Bottom of the lowest band, from local energies, in a hexagonal lattice with space group P3̄m1

A particle in the infinite continuum has H = −∇² + V, where

V = 0.2 C₁ − 0.1 C₂
C₁ = cos z
C₂ = cos(x − z) + cos(y + z) + cos(x − y + z)

The coordinates are the phases bᵢ·r of the cell's reciprocal basis, so ∇² = ∂x² + ∂x∂y + ∂y² + 0.5∂z², with energies in units of ħ²b₁²/2m. Reciprocal vectors G = (h, j, l) have integer entries, and |G|² = h² + hj + j² + 0.5l². Bound the least energy E₀, which is measured from V's mean.

Bounds are rounded outwards (lower ones down, upper ones up). Percentages come from the printed numbers.

Term by term V ≥ −(0.2×1 + 0.1×3) = −0.5, and subdividing the cell proves V ≥ v = −0.436. To improve on E₀ ≥ −0.436, write H = (∇ + ∇S)†·(∇ + ∇S) + ε, with S real and periodic. Here ε = V + ∇²S − |∇S|² is the local energy of exp(−S). The first term is nonnegative and annihilates exp(−S), so min ε ≤ E₀ ≤ max ε (Barta).

Build S from C₁ and C₂. Each symmetrized wave C below has −∇²C = tC, so its coefficient in ∇Cᵢ·∇Cⱼ is that in CᵢCⱼ times (tᵢ + tⱼ − t)/2.

wave | t | size at most
C₁ | 0.5 | 1
C₂ | 1.5 | 3
C₃ = cos x + cos y + cos(x − y) | 1 | 3
C₄ = cos 2z | 2 | 1
C₅ = cos(2x − y) + cos(x − 2y) + cos(x + y) | 3 | 3
C₆ = cos(x + 2z) + cos(y − 2z) + cos(x − y − 2z) | 3 | 3
C₇ = cos(x − 2z) + cos(y + 2z) + cos(x − y + 2z) | 3 | 3
C₈ = cos(2x − 2z) + cos(2y + 2z) + cos(2x − 2y + 2z) | 6 | 3

C₁² = 1/2 + (1/2) C₄, so |∇C₁|² = 1/4 − (1/4) C₄
C₁C₂ = (1/2) C₃ + (1/2) C₇, so ∇C₁·∇C₂ = (1/4) C₃ − (1/4) C₇
C₂² = 3/2 + C₅ + C₆ + (1/2) C₈, so |∇C₂|² = 9/4 − (3/4) C₈

For S = s₁C₁ + s₂C₂, ε has mean −0.25 s₁² − 2.25 s₂², and its terms include C₁ times 0.2 − 0.5 s₁ and C₂ times −0.1 − 1.5 s₂.

The coefficients 0.4 and −1/15 would make ∇²S cancel V. Tuned for a term-by-term estimate, S = 0.3 C₁ − 0.067 C₂ gives
ε = −0.03260025 + 0.05 C₁ + 0.0005 C₂ + 0.01005 C₃ + 0.0225 C₄ − 0.01005 C₇ + 0.00336675 C₈.
The waves add up to at most 0.14441 in size, so E₀ ≥ −0.1771.

Tuned for the true minimum, S = 0.3 C₁ − 0.06 C₂ gives
ε = −0.0306 + 0.05 C₁ − 0.01 C₂ + 0.009 C₃ + 0.0225 C₄ − 0.009 C₇ + 0.0027 C₈.
Subdivision proves −0.1021 ≤ ε ≤ 0.071 everywhere.

Since min ε is concave in S, it can be maximized numerically, and then proved by subdivision. The listed waves join S in order of their terms' sizes in the last ε above. The shortfall is measured from the upper end of −0.047804 ≤ E₀ ≤ −0.047803, which Ritz's method and a Schur complement give in 770 fully symmetric functions (the ground state is positive, so it has that symmetry).

waves in S | rounded coefficients of C₁, C₂ | E₀ ≥ | relative shortfall | time
C₁ and C₂ | 0.29, −0.059 | −0.1018 | 113% | 49 ms
+ C₃, C₇ | 0.31, −0.065 | −0.0764 | 60% | 60 ms
+ C₄, C₅, C₆, C₈ | 0.37, −0.065 | −0.0555 | 16% | 0.97 s
+ 8 more from the previous row's ε | 0.38, −0.065 | −0.0491 | 2.7% | 0.6 s
+ 16 more from the previous row's ε | 0.39, −0.065 | −0.04791 | 0.22% | 0.9 s

Second-order perturbation theory gives −0.2²×(1/2)/0.5 − 0.1²×(3/2)/1.5 ≈ −0.05000, which is provably too low, by about 4.6% of |E₀|.

Scale V by λ, and compare the first row's bound and relative shortfall with those of the Schur complement on the 5 functions of least t, which lowers λV among the rest to a floor proved afresh for each λ. Barta's bounds use the unrounded coefficients.

λ | E₀ at most | floor of λV | rounded coefficients in S | Barta | Schur
0.25 | −0.00311545 | −0.109 | 0.095, −0.016 | −0.00843 (171%) | −0.00311560 (0.0048%)
1 | −0.047803 | −0.436 | 0.29, −0.059 | −0.1018 (113%) | −0.04795 (0.31%)
4 | −0.553 | −1.75 | 0.66, −0.18 | −0.798 (44%) | −0.620 (12%)
16 | −3.96 | −6.98 | 1.3, −0.47 | −4.64 (17%) | −6.05 (53%)

Barta's bound is the higher only at λ = 16.